He₂³⁺ along a magnetic field of 1.2e9 T

Nuclei of charges 2 and 2 are fixed on the z axis at −0.05 and 0.05, at distances r₁ and r₂ from the electron. In atomic units the nonrelativistic electron has H = ½(p + A)² − 2500 − 2/r₁ − 2/r₂, with A = 2500(−y, x, 0), so B = 5000, and the lowest Landau level is at 0. In the 3D continuum, enclose E, the second level with L_z = 0.

Bounds, including those on constants and percentages, are rounded outwards (lower ones down, upper ones up), as are the least and greatest depths. Gaps and percentages come from the printed numbers.

The Landau level n costs 5000n. Let Vₙ(z) be the attraction's element between levels 0 and n. A unit charge at the origin has V₀ = 50·g, with ζ = 50·|z| and g = √π exp(ζ²) erfc ζ. That peaks at √(2500π) ≤ 88.7, where (Vₙ/V₀)² = 1/4, 9/64 and 25/256 for n = 1, 2, 3, and falls as 1/|z| − 0.0002/|z|³. On n ≥ 1, a computed matrix norm gives 1/r ≤ 1.61n√B, so the attraction uses at most 4·1.61/√5000 ≤ 0.092 of those levels' cost. Completing the square on them puts E between the second levels of the 1D wells V₀ (of all the nuclei) and
  W = V₀ + Y/0.908,  Y = Σ Vₙχₙ over all n ≥ 1.
Freezing z gives χₙ = Vₙ/(5000n), and Schur's test allows the smoothed χₙ = (5000n + ½p_z²)⁻¹Vₙ. The table's Y is summed from unrounded Vₙ.
z | axial attraction | V₀ | V₁ | V₂ | frozen Y | smoothed Y
0 | 80.0 | 74.7 | 4.42 | 0.66 | 0.0040 | 0.0060
0.05 | ∞ | 197 | 89.0 | 66 | 2.8 | 1.4
0.055 | 419 | 155 | 52.1 | 32 | 0.72 | 0.58
0.06 | 218 | 127 | 32.1 | 17 | 0.24 | 0.26
0.07 | 117 | 92.2 | 13.9 | 5.0 | 0.042 | 0.059
0.09 | 64.3 | 59.4 | 3.84 | 0.73 | 0.0030 | 0.0047
0.15 | 30.0 | 29.6 | 0.407 | 0.019 | 3.3e-5 | 3.8e-5
0.45 | 9.00 | 8.99 | 0.00939 | 3.1e-5 | 1.8e-8 | 1.8e-8

The nodes of u″ = −q²u, q² = 2(depth + ε), count the levels below ε. Take ε = −17.6 with the frozen W's greatest depth in each step, and ε = −5.7 with V₀'s least. Start from u(0) = 0, by symmetry, and carry q and u′/u unrounded.
z | greatest | q | final u′/u | least | q | final u′/u
0 to 0.044 | 152 | 16.4 | 18.6 | 74.7 | 11.7 | 20.7
0.044 to 0.055 | 200 | 19.1 | 12.1 | 150 | 17.0 | 14.2
0.055 to 0.07 | 157 | 16.7 | 6.57 | 92.1 | 13.1 | 9.51
0.07 to 0.08 | 92.4 | 12.2 | 4.75 | 72.1 | 11.5 | 7.47
0.08 to 0.11 | 72.4 | 10.5 | 1.18 | 44 | 8.75 | 4.16
0.11 to 0.13 | 44.2 | 7.29 | 0.106 | 35.3 | 7.69 | 2.74
0.13 to 0.17 | 35.5 | 5.98 | −1.35 | 25.4 | 6.28 | 1.01
0.17 to 0.23 | 25.6 | 4.00 | −2.54 | 18.1 | 4.98 | −0.490
0.23 to 0.31 | 18.3 | 1.18 | −3.33 | 13.1 | 3.85 | −1.78
0.31 to 0.44 | 13.3 | 2.93i | −3.84 | 9.18 | 2.64 | −3.60
Beyond 0.44 the depths 9.22 and 0 add a node if u′/u < −4.09 and −3.38. With 0 and 1 nodes in z > 0, −17.6 ≤ E ≤ −5.7.

With fine steps, and χ₁ to χ_N smoothed and used in the trial f(z)(|0⟩ + Σχₙ|n⟩):
N | lower | upper | gap/binding | seconds
0 | −10.958 | −10.931 | 0.25% | 0.5
1 | −10.954 | −10.943 | 0.10% | 0.5
3 | −10.9523 | −10.9463 | 0.055% | 0.5
10 | −10.9519 | −10.9475 | 0.040% | 0.5
40 | −10.9518 | −10.9477 | 0.037% | 0.5
Relative gaps use the electron's binding energy at the best upper bound, 10.9477, or about 298 eV. The adiabatic approximation, which keeps V₀ alone, has its level between −10.9333 and −10.9316. So the fine steps account for a gap of at most 0.016%, and that approximation misses between 0.13% and 0.19% of the binding.

The adiabatic state has ⟨V₀⟩ ≈ 25.5 and √⟨z²⟩ ≈ 0.336 (uncertified), and rms distance from the axis √(2/5000) ≈ 0.0200.

At spacing R the nuclei repel with 4/R:
R | E from | to | total from | to
0.025 | −7.877 | −7.875 | 152.123 | 152.125
0.05 | −8.383 | −8.380 | 71.617 | 71.620
0.075 | −9.359 | −9.356 | 43.974 | 43.978
0.1 | −10.952 | −10.947 | 29.048 | 29.053
0.15 | −15.954 | −15.945 | 10.712 | 10.722
0.2 | −21.703 | −21.690 | −1.703 | −1.690
0.4 | −33.318 | −33.302 | −23.318 | −23.302
These points don't bracket a minimum. A lone He⁺ with L_z = 0 has its lowest level between −32.662 and −32.653, below every total here.